Bounding an observable with 2-RDM conditions: 7 electrons in 6 orbitals of HOCH₂···H···SiH₃ with H1 1.14 Å from C and 2.16 Å from Si

The reacting complex HOCH₂···H···SiH₃, with H1 1.14 Å from C and 2.16 Å from Si, in a straight line. Bond lengths in Å: Si–H9 1.46. We keep 7 electrons in 6 localized ROHF/6-31G orbitals of the doublet, and freeze the other 28. Filled in the mean field: 1 = σ(H1–C), 2 = σ(Si–H9), 3 = p(O). Half filled: 4 = sp(Si). Empty: 5 = σ*(Si–H9), 6 = σ*(H1–C).

H = Σ h_pq E_pq + ½ Σ (pq|rs)(E_pq E_rs − δ_qr E_ps), where E_pq = a_p†a_q + b_p†b_q, and a and b annihilate up and down electrons. Our bounds are for this finite model, defined by these rounded integrals, with h_pq = h_qp, (pq|rs) = (qp|rs) = (rs|pq) and all others zero. Repulsion integrals under 6 were replaced by their mean field. All energies are in millihartree.
h11 = −2524, h22 = −2026, h33 = −2229, h44 = −1783, h55 = −1374, h66 = −1634, h12 = −16, h13 = 52, h14 = 46, h15 = −13, h16 = −49, h23 = −2, h24 = −73, h26 = 8, h34 = 4, h36 = −4, h45 = −60, h46 = −110, h56 = 17
(11|11) = 656, (11|22) = 179, (11|33) = 276, (11|44) = 289, (11|55) = 187, (11|66) = 615, (22|22) = 561, (22|33) = 124, (22|44) = 305, (22|55) = 490, (22|66) = 187, (33|33) = 760, (33|44) = 164, (33|55) = 124, (33|66) = 282, (44|44) = 382, (44|55) = 312, (44|66) = 293, (55|55) = 471, (55|66) = 195, (66|66) = 620
(14|14) = 34, (16|16) = 153, (24|24) = 25, (25|25) = 120, (36|36) = 8, (45|45) = 27, (46|46) = 31
(11|13) = 6, (11|14) = −72, (11|16) = 37, (11|24) = 24, (11|25) = 19, (11|36) = 27, (11|46) = 67, (22|14) = 28, (22|15) = 7, (22|16) = 19, (22|24) = −23, (22|25) = −84, (22|34) = 9, (22|45) = 44, (22|46) = −40, (22|56) = −8, (33|13) = −8, (33|14) = −31, (33|16) = −35, (33|24) = 10, (33|25) = 6, (33|34) = −34, (33|36) = −44, (33|46) = 41, (44|13) = 6, (44|14) = 32, (44|16) = 32, (44|24) = 26, (44|25) = 40, (44|26) = −8, (44|34) = 13, (44|36) = 7, (44|46) = −29, (55|14) = 29, (55|16) = 20, (55|24) = −20, (55|25) = −75, (55|34) = 10, (55|45) = 28, (55|46) = −40, (66|13) = 6, (66|14) = −60, (66|16) = 44, (66|24) = 24, (66|25) = 20, (66|36) = 27, (66|46) = 63
(13|16) = 13, (14|16) = 32, (14|25) = 6, (14|46) = −24, (16|36) = 7, (16|46) = −27, (24|25) = 27, (24|26) = −7, (24|45) = 10, (25|45) = −21, (25|46) = −7, (45|56) = −7

We want two-sided bounds on A = E42, the one-electron density matrix element between σ(Si–H9) and sp(Si), in the lowest doublet. Which conditions matter for it? The variational 2-RDM (two-electron reduced density matrix) lower bound, or bootstrap, is a semidefinite program. Its unknowns are the one- and two-body moments (expectation values), and it minimizes ⟨H⟩ under conditions that the true state meets. The moments that it finds, the minimizer, need not be those of any state. They can be taken real, and averaged over spin rotations. For an open shell, averaging over rotations makes the program smaller but the bound weaker. We start with the sum rules ⟨N⟩ = 7, ⟨E_pq N⟩ = 7⟨E_pq⟩ and ⟨S²⟩ = ¾, and with ⟨O†O⟩ ≥ 0 for every O that removes two electrons (the P condition), adds two (Q) or moves one (G). To bound A, we minimize ⟨A⟩ or ⟨−A⟩ instead, with the ceiling ⟨H⟩ ≤ −9619.90, which is just above the energy of CI in the configurations 222100, 202120, 022102, 122101, 202210, 212110, 022201, 212020, 122002, 121102, 002122 and 222010. We build several such CI states with the help of the exact eigenvector, and pick one with a small error. At each step we try further conditions, going on to larger ones, up to a limit, if none gains much. We shortlist them by their results, and from that list keep the cheapest that narrows the range at least half as much as the best. Tables also give the gain in the energy bound.

For orbital 1, say, α1 = a1†a1, β1 = b1†b1, α1′ = 1 − α1, n1 = E11, m1 = 2 − n1, S1 is its spin, and s1 projects on single occupation. A configuration lists the number of electrons in each orbital. We compare with a trial state, here the lowest doublet eigenvector, at −9620.189. Its main configurations, with their weights rounded down, are 222100 97.8%, 202120 0.89%, 022102 0.74%, 122101 0.14%, 202210 0.09%, 212110 0.07%. Numbers are computed in floating point unless they are called proved. Proved bounds are rounded outwards. Unproved energies and gains can be off by 1 in their last digit, as we round them so that they add up. Working uses the printed numbers, an expectation value given without working uses the unrounded moments, and a 0 may be a small number rounded.

The trial state has ⟨A⟩ = 0.0064. Adding λA to H, made Hermitian, would change its energy by λ⟨A⟩ − ½χλ² to second order, with χ = 1.53 per hartree. So actual states with a small extra energy g can shift ⟨A⟩ by about √(2χg). P, Q and G bound the energy by −9621.774, which is g = 1.874 below the ceiling, and that suggests a range of ±0.0757. Diagonalizing H + λA for all λ shows that actual doublet states within that g shift it by −0.0754 and +0.0754 at most.

Step 1. The range is −0.0724 to 0.0797, a width of 0.1521. We always look at the end that is further from the trial state's value. Here that is the lower end, the minimizer of ⟨A⟩. We show a few of the moments, rounded, in units of 10⁻⁴. We mostly pick ones that differ a lot from the trial state's, or that A or a test below depends on.
moment | meaning | trial state | minimizer
m1m2 | holes in σ(H1–C) times holes in σ(Si–H9) | 4 | 134
m1n5 | holes in σ(H1–C) times electrons in σ*(Si–H9) | 4 | 135
S4·S5 | spin correlation of sp(Si) and σ*(Si–H9) | −4 | 24
S4·S6 | spin correlation of sp(Si) and σ*(H1–C) | −7 | −34
E42 | an electron from σ(Si–H9) to sp(Si) | 64 | −724
E61 | an electron from σ(H1–C) to σ*(H1–C) | 12 | 10
E42n4 | an electron from σ(Si–H9) to sp(Si), times electrons in sp(Si) | 41 | −732
Against the trial state, the minimizer changes the terms of H that move no electrons by +3.77. Among the others, it saves most on moving an electron from σ(H1–C) to σ*(H1–C) (−0.75), then a pair from σ(Si–H9) to σ*(Si–H9) (−0.71), then two electrons from σ(Si–H9) and sp(Si) to σ*(Si–H9) (−0.56).

In the first two steps we search separately for broken equations ⟨[H, E_pq]⟩ = 0, and may reserve a numbered test for one of them, even if other kinds of test promise more. To find the other numbered tests, we scan thousands of simple inequalities at the minimizer, and pick a few that it breaks, favouring short ones with a large estimated gain.

(1) An eigenstate's energy doesn't change to first order when σ(Si–H9) is rotated into sp(Si), so ⟨[H, E42]⟩ = 0. We write out the commutator's largest terms, with the moments as plain numbers, and add the others last.
⟨[H, E42]⟩ = ⟨−28 + 26 s4 + 303 E42 − 71 E42E54 − 21 E52² + 134 E42E52 − 93 E52E54 + …⟩ = −28 + 26(0.9922) + 303(−0.0724) − 71(−0.0695) − 21(−0.1955) + 134(−0.0263) − 93(0.0343) + (−2.12) ≈ −23.93, which is impossible.

(2) X = α4 + α6 − α1′ takes integer values, so X(X − 1) ≥ 0.
⟨½X(X − 1)⟩ = ⟨α1′ − α1′α4 − α1′α6 + α4α6⟩ = 94 − 54 − 89 + 33 = −16, which is impossible. The trial state gives 0.4.

(3) The spin of sp(Si) can couple to σ*(Si–H9) only while that holds one electron, and S4·S5 is −¾ in a singlet and ¼ in a triplet. So S4·S5 ≤ ¼ s5.
⟨¼ s5 − S4·S5⟩ = ¼(3) − 24 = −23.25, which is impossible. The trial state gives 7.9.

Erdahl's T2 condition is ⟨O†O + OO†⟩ ≥ 0 for any sum O of products of a creator followed by two annihilators. The three-body terms cancel. Three sets in braces give the orbitals for each of O's three factors. We can ask that a few orbitals have a positive reduced density matrix, with only the electron numbers and spins that the other orbitals can complete. Its higher moments are new unknowns, shared with any other condition on those orbitals. The Brillouin conditions are ⟨[H, E_pq]⟩ = 0, which holds in any eigenstate.
A condition's cost is its number of Lagrange multipliers: one for an equation or inequality, and r(r + 1)/2 for each spin block with r rows, which makes 2034 for P, Q and G.
To search for good orbitals for a type of condition, we estimate the gains of many choices for the end that we look at, solve with up to three of the most promising, and list the best for that end. Other candidates may just take the orbitals of a numbered test. In all we solve with 9 conditions, and list 7.
condition | cost | energy gain | least ⟨A⟩ | greatest ⟨A⟩ | width
(1) alone | 1 | 0.000 | −0.0289 | 0.0352 | 0.0641
(2) alone | 1 | 0.165 | −0.0696 | 0.0765 | 0.1461
Brillouin conditions | 15 | 0.000 | −0.0248 | 0.0322 | 0.0570
(3) for every choice of orbitals | 30 | 0.159 | −0.0705 | 0.0780 | 0.1485
density matrix of {2,4,5} | 104 | 0.942 | −0.0483 | 0.0616 | 0.1099
T2 on {2,5}†{2,5}{2,4,5} | 157 | 0.773 | −0.0526 | 0.0679 | 0.1205
density matrices of {1,4,6} and {2,4,5} | 208 | 1.253 | −0.0370 | 0.0507 | 0.0877
The Brillouin conditions close 0% of the energy gap, but 63% of the range. We keep (1) alone.

Step 2. We look at the lower end, the minimizer of ⟨A⟩.
moment | meaning | trial state | minimizer
m1n5 | holes in σ(H1–C) times electrons in σ*(Si–H9) | 4 | 131
E42 | an electron from σ(Si–H9) to sp(Si) | 64 | −289
E54 | an electron from sp(Si) to σ*(Si–H9) | −59 | 75
E52² | a pair from σ(Si–H9) to σ*(Si–H9) | −1896 | −2092
E42E54 | electrons from σ(Si–H9) to sp(Si) and from sp(Si) to σ*(Si–H9) | −356 | −962

(4) An eigenstate's energy doesn't change to first order when σ*(Si–H9) is rotated into sp(Si), so ⟨[H, E45]⟩ = 0.
⟨[H, E45]⟩ = ⟨67 E42E54 + 27 E52² − 418 E54 − 60 E42n4 − 30.5 m2n5 + 125 E52E54 − 1 + …⟩ = 67(−0.0962) + 27(−0.2092) − 418(0.0075) − 60(−0.029) − 30.5(0.0507) + 125(0.0118) − 1 + 1.63 ≈ −12.93, which is impossible.

(5) This tests the amplitude for moving an electron from σ(Si–H9) to σ*(Si–H9) with the T2 operators u = b5†b4a5, v = a2†a4a5 and w = b5†b2a4, writing (u,v) for ⟨u†v + vu†⟩.
(u,u) = ⟨β4α5β5′ + β4′α5′β5⟩ = ⟨β5 + β4α5 − β4β5 − α5β5⟩ = 128 + 59 − 69 − 127 = −9, which is already impossible
(v,v) = ⟨α2′α4α5 + α2α4′α5′⟩ = ⟨1 − α2′ − α4 − α5 + α2′α4 + α2′α5 + α4α5⟩ = 10000 − 133 − 5007 − 128 + 69 + 127 + 69 = 4997
(w,w) = ⟨β2α4β5′ + β2′α4′β5⟩ = ⟨α4 − β2′α4 + β2′β5 − α4β5⟩ = 5007 − 69 + 127 − 59 = 5006
(u,v) = ⟨a4†b5†b4a2⟩ = −304
(u,w) = ⟨a5†b4†b2a4⟩ = −304
(v,w) = ⟨−a5†b5†b2a2⟩ = 1046
For O = 20u + v + w, (O,O) = 400(−9) + 4997 + 5006 + 40(−304) + 40(−304) + 2(1046) = −15825, which is impossible. The trial state gives 6874.

T1 is like T2, but for products of three annihilators. Braces limit O to some orbitals. Doublet or quartet limits O to that spin. A triangle inequality says that the probabilities of an occupation pattern on three spin orbitals and of its opposite have a nonnegative sum.
We solve with 11 conditions, and list 8.
condition | cost | energy gain | least ⟨A⟩ | greatest ⟨A⟩ | width
(4) alone | 1 | 0.000 | −0.0256 | 0.0331 | 0.0587
(5) with any coefficients | 6 | 0.203 | −0.0260 | 0.0352 | 0.0612
Brillouin conditions | 15 | 0.000 | −0.0248 | 0.0322 | 0.0570
quartet T2 on {2,4,5} | 45 | 0.464 | −0.0257 | 0.0327 | 0.0584
T2 on {2,5}†{4}{2,5} | 46 | 0.573 | −0.0205 | 0.0349 | 0.0554
T1 on {1,2,4}{2,5,6}{2,5,6} | 328 | 1.044 | −0.0151 | 0.0286 | 0.0437
T2 on {2,5,6}†{2,4}{2,4,5} | 345 | 0.879 | −0.0180 | 0.0308 | 0.0488
all triangle inequalities | 440 | 0.177 | −0.0282 | 0.0348 | 0.0630
The Brillouin conditions close 0% of the energy gap, and 11% of the range. We keep T1 on {1,2,4}{2,5,6}{2,5,6}.

Step 3. We look at the upper end, the minimizer of ⟨−A⟩.
moment | meaning | trial state | minimizer
m1m2 | holes in σ(H1–C) times holes in σ(Si–H9) | 4 | 102
m1n5 | holes in σ(H1–C) times electrons in σ*(Si–H9) | 4 | 111
S1·S4 | spin correlation of σ(H1–C) and sp(Si) | −7 | 10
E42 | an electron from σ(Si–H9) to sp(Si) | 64 | 286
E42E52 | electrons from σ(Si–H9) to sp(Si) and from σ(Si–H9) to σ*(Si–H9) | −311 | −506

(6) This tests the amplitude for moving an electron from σ(H1–C) to σ*(H1–C) with the T2 operators u = b1†a1b4, v = b1†a4b6 and w = a6†a1a4.
(u,u) = ⟨α1β1′β4 + α1′β1β4′⟩ = ⟨α1′ − α1′β1′ − α1′β4 + β1′β4⟩ = 95 − 90 − 52 + 46 = −1, which is already impossible
(v,v) = ⟨β1′α4β6 + β1α4′β6′⟩ = ⟨1 − β1′ − α4 − β6 + β1′α4 + β1′β6 + α4β6⟩ = 10000 − 95 − 5011 − 93 + 52 + 89 + 49 = 4991
(w,w) = ⟨α1α4α6′ + α1′α4′α6⟩ = ⟨α4 − α1′α4 + α1′α6 − α4α6⟩ = 5011 − 46 + 89 − 42 = 5012
(u,v) = ⟨a4†b6†b4a1⟩ = 201
(u,w) = ⟨a6†b4†b1a4⟩ = 201
(v,w) = ⟨−a6†b6†b1a1⟩ = 882
For O = 20u − v − w, (O,O) = 400(−1) + 4991 + 5012 − 40(201) − 40(201) + 2(882) = −4713, which is impossible. The trial state gives 4098.

(7) While σ(H1–C) holds one electron, the other orbitals have spin 0 or 1, to make ½ in all. Then S1·S = ½(S² + S1² − (S − S1)²) is ¾ or −¼. So S1·S ≤ ¾ s1.
⟨S1·S⟩ = ⟨¾ s1 + S1·S2 + S1·S3 + S1·S4 + S1·S5 + S1·S6⟩ = ¾(9) + 0 + (−1) + 10 + 0 + 2 = 17.75
⟨¾ s1 − S1·S⟩ = ¾(9) − 17.75 = −11, which is impossible. The trial state gives 4.

T2′ extends T2 by letting each of its two squares add its own single annihilators, on any of the same orbitals, to O.
We solve with 17 conditions, and list 9.
condition | cost | energy gain | least ⟨A⟩ | greatest ⟨A⟩ | width
(7) for every choice of orbitals | 6 | 0.023 | −0.0149 | 0.0284 | 0.0433
(6) with any coefficients | 6 | 0.026 | −0.0146 | 0.0281 | 0.0427
Brillouin conditions | 15 | 0.001 | −0.0129 | 0.0266 | 0.0395
density matrix of {1,4,6} | 104 | 0.289 | −0.0098 | 0.0234 | 0.0332
T1 on {1,2,4,6} | 220 | 0.208 | −0.0106 | 0.0248 | 0.0354
T2 on {1,4,6} | 423 | 0.250 | −0.0101 | 0.0242 | 0.0343
all triangle inequalities | 440 | 0.011 | −0.0150 | 0.0285 | 0.0435
T2 on {1,2,4,6}†{1,4}{1,6} | 484 | 0.252 | −0.0100 | 0.0240 | 0.0340
T2′ on {1,2,6}†{4,6}{1,4,6} | 573 | 0.205 | −0.0108 | 0.0248 | 0.0356
We keep the density matrix of {1,4,6}.

Step 4. We look at the upper end, the minimizer of ⟨−A⟩.
moment | meaning | trial state | minimizer
m1m2 | holes in σ(H1–C) times holes in σ(Si–H9) | 4 | 92
m1n5 | holes in σ(H1–C) times electrons in σ*(Si–H9) | 4 | 96
E42 | an electron from σ(Si–H9) to sp(Si) | 64 | 234
E42n4 | an electron from σ(Si–H9) to sp(Si), times electrons in sp(Si) | 41 | 220
E42E52 | electrons from σ(Si–H9) to sp(Si) and from σ(Si–H9) to σ*(Si–H9) | −311 | −465

(8) This tests the amplitude for moving two electrons from σ(Si–H9) to sp(Si) and σ*(Si–H9) with the T1 operators u = a2b4a5, v = a4b4a5 and w = a2b2a4.
(u,u) = ⟨α2β4α5 + α2′β4′α5′⟩ = ⟨α2′ − α2′β4 − α2′α5 + β4α5⟩ = 113 − 67 − 102 + 57 = 1
(v,v) = ⟨α4β4α5 + α4′β4′α5′⟩ = ⟨1 − α4 − β4 − α5 + α4β4 + α4α5 + β4α5⟩ = 10000 − 5009 − 5009 − 107 + 27 + 57 + 57 = 16
(w,w) = ⟨α2β2α4 + α2′β2′α4′⟩ = ⟨α4 + α2′β2′ − α2′α4 − β2′α4⟩ = 5009 + 109 − 67 − 67 = 4984
(u,v) = ⟨−a4†a2 + a4†a2β4 + a4†a2α5⟩ = −117 + 110 + 12 = 5
(u,w) = ⟨a5†b4†b2a4⟩ = −63
(v,w) = ⟨−a5†b4†b2a2⟩ = 232
For O = 20u − 15v + w, (O,O) = 400(1) + 225(16) + 4984 − 600(5) + 40(−63) − 30(232) = −3496, which is impossible. The trial state gives 2015.

We solve with 25 conditions, and list 10. From a long list like this one we also drop some at random, but never the best of all for that end.
condition | cost | energy gain | least ⟨A⟩ | greatest ⟨A⟩ | width
(8) alone | 1 | 0.003 | −0.0098 | 0.0230 | 0.0328
(8) with any coefficients | 6 | 0.003 | −0.0098 | 0.0229 | 0.0327
Brillouin conditions | 15 | 0.008 | −0.0080 | 0.0216 | 0.0296
quartet T2 on {2,4,5}†{2,5,6}{4,5,6} | 171 | 0.081 | −0.0091 | 0.0219 | 0.0310
T2′ on {2,4,5} | 606 | 0.078 | −0.0091 | 0.0218 | 0.0309
T1 on {1,2,4,5,6} | 875 | 0.124 | −0.0079 | 0.0205 | 0.0284
density matrices of {1,2,4,5} and {2,3,4,5} | 1692 | 0.122 | −0.0079 | 0.0207 | 0.0286
quartet T2 on {1,2,5,6}†{1,3,4,5,6}{2,3,4,5,6} | 1830 | 0.032 | −0.0090 | 0.0219 | 0.0309
all of T1 | 2695 | 0.166 | −0.0070 | 0.0196 | 0.0266
T2′ on {2,4,5}†{1,2,4,5}{1,2,4,5,6} | 3868 | 0.138 | −0.0078 | 0.0205 | 0.0283
We keep the Brillouin conditions.

Step 5. We look at the upper end, the minimizer of ⟨−A⟩. The unit is now 10⁻⁵.
moment | meaning | trial state | minimizer
m1m2 | holes in σ(H1–C) times holes in σ(Si–H9) | 42 | 975
m1n5 | holes in σ(H1–C) times electrons in σ*(Si–H9) | 41 | 1023
E42 | an electron from σ(Si–H9) to sp(Si) | 642 | 2159
E42n4 | an electron from σ(Si–H9) to sp(Si), times electrons in sp(Si) | 410 | 2027
E42E52 | electrons from σ(Si–H9) to sp(Si) and from σ(Si–H9) to σ*(Si–H9) | −3106 | −4509

(9) This tests the amplitude for moving an electron from σ(Si–H9) to sp(Si) with the T1 operators u = a2b4a5, v = a2a4b4 and w = a4b4a5.
(u,u) = ⟨α2β4α5 + α2′β4′α5′⟩ = ⟨α2′ − α2′β4 − α2′α5 + β4α5⟩ = 12
(v,v) = ⟨α2α4β4 + α2′α4′β4′⟩ = ⟨α2′ − α2′α4 − α2′β4 + α4β4⟩ = 66
(w,w) = ⟨α4β4α5 + α4′β4′α5′⟩ = ⟨1 − α4 − β4 − α5 + α4β4 + α4α5 + β4α5⟩ = 143
(u,v) = ⟨a5†a4α2′ − a5†a4β4⟩ = 37
(u,w) = ⟨−a4†a2 + a4†a2β4 + a4†a2α5⟩ = 58
(v,w) = ⟨−a5†a2 + a5†a2α4 + a5†a2β4⟩ = −48
For O = 2u − v − w, (O,O) = 4(12) + 66 + 143 − 4(37) − 4(58) + 2(−48) = −219, which is impossible. The trial state gives 611.

We solve with 17 conditions, and list 10.
condition | cost | energy gain | least ⟨A⟩ | greatest ⟨A⟩ | width
T1 on {4}{2,4}{4,5} | 11 | 0.002 | −0.0080 | 0.0214 | 0.0294
(9) for every choice of orbitals | 120 | 0.000 | −0.0080 | 0.0215 | 0.0295
quartet T2 on {1,2,4,5} | 300 | 0.083 | −0.0070 | 0.0200 | 0.0270
T2 on {2,4,5} | 423 | 0.073 | −0.0074 | 0.0204 | 0.0278
T2 on {1,2,4,5}†{2,4,5}{2,4,5} | 744 | 0.074 | −0.0072 | 0.0202 | 0.0274
T2′ on {1,2,4,5}†{2,4,5}{2,4,5} | 1068 | 0.083 | −0.0070 | 0.0200 | 0.0270
density matrices of {2,3,4,5} and {2,4,5,6} | 1692 | 0.143 | −0.0057 | 0.0188 | 0.0245
all of T1 | 2695 | 0.158 | −0.0053 | 0.0183 | 0.0236
T2′ on {1,2,4,5} | 2928 | 0.093 | −0.0067 | 0.0198 | 0.0265
T2 on {1,2,4,5,6}†{2,5,6}{1,2,4,5} | 6085 | 0.103 | −0.0063 | 0.0193 | 0.0256
We keep the density matrices of {2,3,4,5} and {2,4,5,6}.

For comparison, we add whole conditions to P, Q and G in place of ours.
condition | cost | energy gap | width | width with the Brillouin conditions too
all of T1 | 2695 | 0.101 | 0.0692 | 0.0240
all of T2′ | 30201 | 0.008 | 0.0602 | 0.0205

For the member of the multiplet with Sz = S, which S₊ annihilates, instead of the average over rotations, P, Q and G alone would cost 5772 and leave an energy gap of 0.197.

For the conditions that we kept, the Lagrange multipliers write A and −A as constants plus terms with nonnegative expectation values (sum-of-squares certificates, too long to print). Rounding them and the trial state, checking in exact arithmetic and rounding the result outwards proves −0.0057 ≤ ⟨A⟩ ≤ 0.0189.